Exactly solvable pieces for the spin-1 Heisenberg model on the frustrated bilayer honeycomb lattice, J = (1/2, 1/2, 1)

Spins 1 sit on the infinite frustrated bilayer honeycomb lattice. Its 2D cell has four sites (A1 to A4), and A4(−1,0) is A4 shifted by (−1,0) cells. Each cell's 14 bonds form three symmetry classes:
class 1, J₁ = 1/2: A1–A4, A1–A4(−1,0), A1–A4(0,−1), A2–A3, A2–A3(1,0), A2–A3(0,1) (in a layer, making separate nets)
class 2, J₂ = 1/2: A1–A3, A2–A4 (rungs, making dimers)
class 3, J₃ = 1: A1–A2, A1–A2(−1,0), A1–A2(0,−1), A3–A4, A3–A4(−1,0), A3–A4(0,−1) (diagonals between the layers, making separate nets)
H = Σ J Sᵢ·Sⱼ counts each bond once, with ħ = 1. Bound the ground-state energy per site, e.

Decimal bounds are rounded outwards (lower ones down, upper ones up). Gaps and percentages come from the printed numbers.

Let cₖ be the mean of ⟨S·S⟩ over class k. The classes have 3/2, 1/2 and 3/2 bonds per site, so e = (3/4)c₁ + (1/4)c₂ + (3/2)c₃. An operator inequality on a small piece, averaged over its symmetry copies, constrains c₁, c₂ and c₃ in any state. Minimizing e under such constraints gives a lower bound. A piece's sites are numbered as listed, and a sum of spins shares its letter with its quantum number.

Single bonds allow −2 ≤ c₁, c₂, c₃ ≤ 1, so e ≥ −5, with the optimum c = (−2, −2, −2).

Stars.
(a) On the four-arm star {A1, A2, A3, A2(−1,0), A2(0,−1)}, K = S₂+S₃+S₄+S₅ and T = S₁+K give S₁·K = (1/2)T(T+1) − (1/2)K(K+1) − 1, with minimum −5 at (K, T) = (4, 3) (next −4 at (3, 2), then −3 at (2, 1)). Its bonds 1–3 (class 2) and 1–2, 1–4, 1–5 (class 3) give c₂ + 3c₃ ≥ −5, which the last optimum's −8 violates.
(b) On the six-arm star {A1, A2, A4, A2(−1,0), A2(0,−1), A4(−1,0), A4(0,−1)}, K = S₂+…+S₇ and T = S₁+K give S₁·K = (1/2)T(T+1) − (1/2)K(K+1) − 1, with minimum −7 at (K, T) = (6, 5) (next −6 at (5, 4), then −5 at (4, 3)). Its bonds 1–3, 1–6, 1–7 (class 1) and 1–2, 1–4, 1–5 (class 3) give 3c₁ + 3c₃ ≥ −7, which the last optimum's −12 violates.
By (a) and (b), e = (1/4)(c₂ + 3c₃) + (1/4)(3c₁ + 3c₃) ≥ −5/4 − 7/4 = −3, now at c = (−1, −1, −4/3).

Simplices.
(c) On the tetrahedron {A1, A2, A3, A4}, T = S₁+S₂+S₃+S₄ gives S₁·S₂ + S₁·S₃ + S₁·S₄ + S₂·S₃ + S₂·S₄ + S₃·S₄ = (1/2)T(T+1) − 4, with minimum −4 at T = 0 (next −3 at 1, then −1 at 2). Its bonds 1–4, 2–3 (class 1), 1–3, 2–4 (class 2) and 1–2, 3–4 (class 3) give 2c₁ + 2c₂ + 2c₃ ≥ −4, which the last optimum's −20/3 violates.
The new optimum also rests on a piece of an earlier kind.
(d) The four-arm star {A1, A2, A4, A2(−1,0), A2(0,−1)} has the levels of (a). Its bonds 1–3 (class 1) and 1–2, 1–4, 1–5 (class 3) give c₁ + 3c₃ ≥ −5, which the last optimum's −5 just meets.
By (d), (b) and (c), e = (3/8)(c₁ + 3c₃) + (1/24)(3c₁ + 3c₃) + (1/8)(2c₁ + 2c₂ + 2c₃) ≥ −15/8 − 7/24 − 1/2 = −8/3, now at c = (−1, 1/3, −4/3).

Complete multipartite pieces gain nothing, as c = (−1, 1/3, −4/3) still satisfies all 3 inequalities kept for these pieces, which aren't listed here.

Pieces with weighted inner bonds.
(e) On the 5-site piece {A1, A2(−1,0), A2(0,−1), A2, A4}, K = S₄+S₅, L = S₂+S₃+K and T = S₁+L give 2S₁·L + S₄·S₅ = T(T+1) − L(L+1) + (1/2)K(K+1) − 4, with minimum −9 at (K, L, T) = (1, 3, 2) and (2, 4, 3) (next −8 at (0, 2, 1)). Its bonds 1–5 (class 1), 4–5 (class 2) and 1–2, 1–3, 1–4 (class 3), counted with their weights, give 2c₁ + c₂ + 6c₃ ≥ −9, which the last optimum's −29/3 violates.
(f) On the three-triangle windmill {A1, A2, A4, A2(−1,0), A4(−1,0), A2(0,−1), A4(0,−1)}, K = S₂+S₃, L = S₄+S₅, M = S₆+S₇, N = K+L+M and T = S₁+N give 2S₁·N + S₆·S₇ + S₄·S₅ + S₂·S₃ = T(T+1) − N(N+1) + (1/2)M(M+1) + (1/2)L(L+1) + (1/2)K(K+1) − 8, with minimum −11 at (K, L, M, N, T) = (1, 1, 1, 3, 2), (1, 1, 2, 4, 3), (1, 2, 2, 5, 4) and (2, 2, 2, 6, 5) (next −10), up to swapping like groups of sites. Its bonds 1–3, 1–5, 1–7 (class 1), 2–3, 4–5, 6–7 (class 2) and 1–2, 1–4, 1–6 (class 3), counted with their weights, give 6c₁ + 3c₂ + 6c₃ ≥ −11, which the last optimum's −13 violates.
By (b), (e) and (f), e = (1/12)(3c₁ + 3c₃) + (3/16)(2c₁ + c₂ + 6c₃) + (1/48)(6c₁ + 3c₂ + 6c₃) ≥ −7/12 − 27/16 − 11/48 = −5/2, now at c = (−1, 1, −4/3).

Trial states give upper bounds.
Put A2 and A4 down and A1 and A3 up in every cell. Then 6 of 6, 0 of 2 and 6 of 6 bonds are antiparallel, so c = (−1, 1, −1) and e ≤ −2.
On each antiparallel bond of class 3, with i up and j down, now apply exp(−2iθ SˣᵢSʸⱼ), and write s = sin θ, u = cos θ. These gates commute, and a partner of spin S shortens a site's mean spin by u^(2S). Summing 2S over a site's partners gives m = 6. With g = uᵐ⁻¹, a gated bond's ⟨S·S⟩ is multiplied by gᵢgⱼ + s(gᵢ + gⱼ), and any other's by u^(2S) for each partner that its ends don't share:
  c₁ = −u¹²
  c₂ = u¹²
  c₃ = −u¹⁰ − 2su⁵
At s = 0.13, c ≈ (−0.90279, 0.90279, −1.16746) and e ≤ −2.2025.

Each row keeps the pieces above it, except in the last column. Gaps run from the exact fractions above to the −2.2025 of the gated state, relative to its magnitude.
pieces added | inequalities kept for these pieces (the strongest for each left side) | e ≥ | gap | e ≥ from these and single bonds
single bonds | 6 | −5.0000 | 127% | −5.0000
stars | 17 | −3.0000 | 36% | −3.0000
simplices | 1 | −2.6667 | 21% | −3.5000
complete multipartite pieces | 3 | −2.6667 | 21% | −3.5000
pieces with weighted inner bonds | 146 | −2.5000 | 14% | −2.5000
The last column also rests on:
  2c₂ + 2c₃ ≥ −6, from equal weights on the square {A1, A4, A2, A3} (opposite corners first)
  6c₁ + 6c₃ ≥ −14, from equal weights on the complete bipartite graph of 2 + 6 sites {A1, A3, A2, A4, A2(−1,0), A2(0,−1), A4(−1,0), A4(0,−1)}
  for simplices, e = (1/2)(−c₂) + (3/4)c₃ + (3/8)(2c₁ + 2c₂ + 2c₃) ≥ −1/2 − 3/2 − 3/2 = −7/2
  for complete multipartite pieces, e = (1/2)c₃ + (1/8)(2c₂ + 2c₃) + (1/8)(6c₁ + 6c₃) ≥ −1 − 3/4 − 7/4 = −7/2
  for pieces with weighted inner bonds, e = (1/8)(−c₂) + (3/16)(2c₁ + c₂ + 6c₃) + (1/16)(6c₁ + 3c₂ + 6c₃) ≥ −1/8 − 27/16 − 11/16 = −5/2
Of the inequalities kept in all rows together, 159 aren't printed above, as no bound in the table needs them.

So −2.5000 ≤ e ≤ −2.2025. The gated state leaves slack 0.7893 in (b), 1.0925 in (e) and 1.2869 in (f). Multiplied by 1/12, 3/16 and 1/48, that is 22%, 69% and 9% of the gap of 0.2975. With e ≤ −2.2025, single bonds and the lettered inequalities force −1.397 ≤ c₁ ≤ 0.190; c₂ ≥ −0.730; −1.730 ≤ c₃ ≤ −0.936.

Varying J₁ alone also uses:
  3c₃ ≥ −4, from equal weights on the three-arm star {A1, A2, A2(−1,0), A2(0,−1)}
  3c₁ + c₃ ≥ −5, from equal weights on the four-arm star {A1, A2, A4, A4(−1,0), A4(0,−1)}
  3c₁ + 4c₂ + 12c₃ ≥ −17, from weights 4 (1–2, 1–3, 1–4, 1–5) and 1 (2–3, 2–4, 2–5) on the 5-site piece {A1, A3, A2, A2(−1,0), A2(0,−1)}
  6c₁ + 4c₂ + 6c₃ ≥ −10, from weights 1 (1–2, 1–3, 1–4, 1–5, 1–6, 1–7, 1–8, 2–3, 2–4, 2–5, 2–6, 2–7, 2–8, 3–4, 5–6, 7–8) on the 8-site piece {A1, A3, A2, A4, A2(−1,0), A4(−1,0), A2(0,−1), A4(0,−1)}
The bound is then a broken line:
J₁ | optimal c | e ≥
0 to 1/8 | (1, −1, −4/3) | −9/4 + (3/2)J₁
1/8 to 1/4 | (−1/3, 0, −4/3) | −2 − (1/2)J₁
1/4 to 1 | (−1, 1, −4/3) | −7/4 − (3/2)J₁
1 to 2 | (−4/3, 1, −1) | −5/4 − 2J₁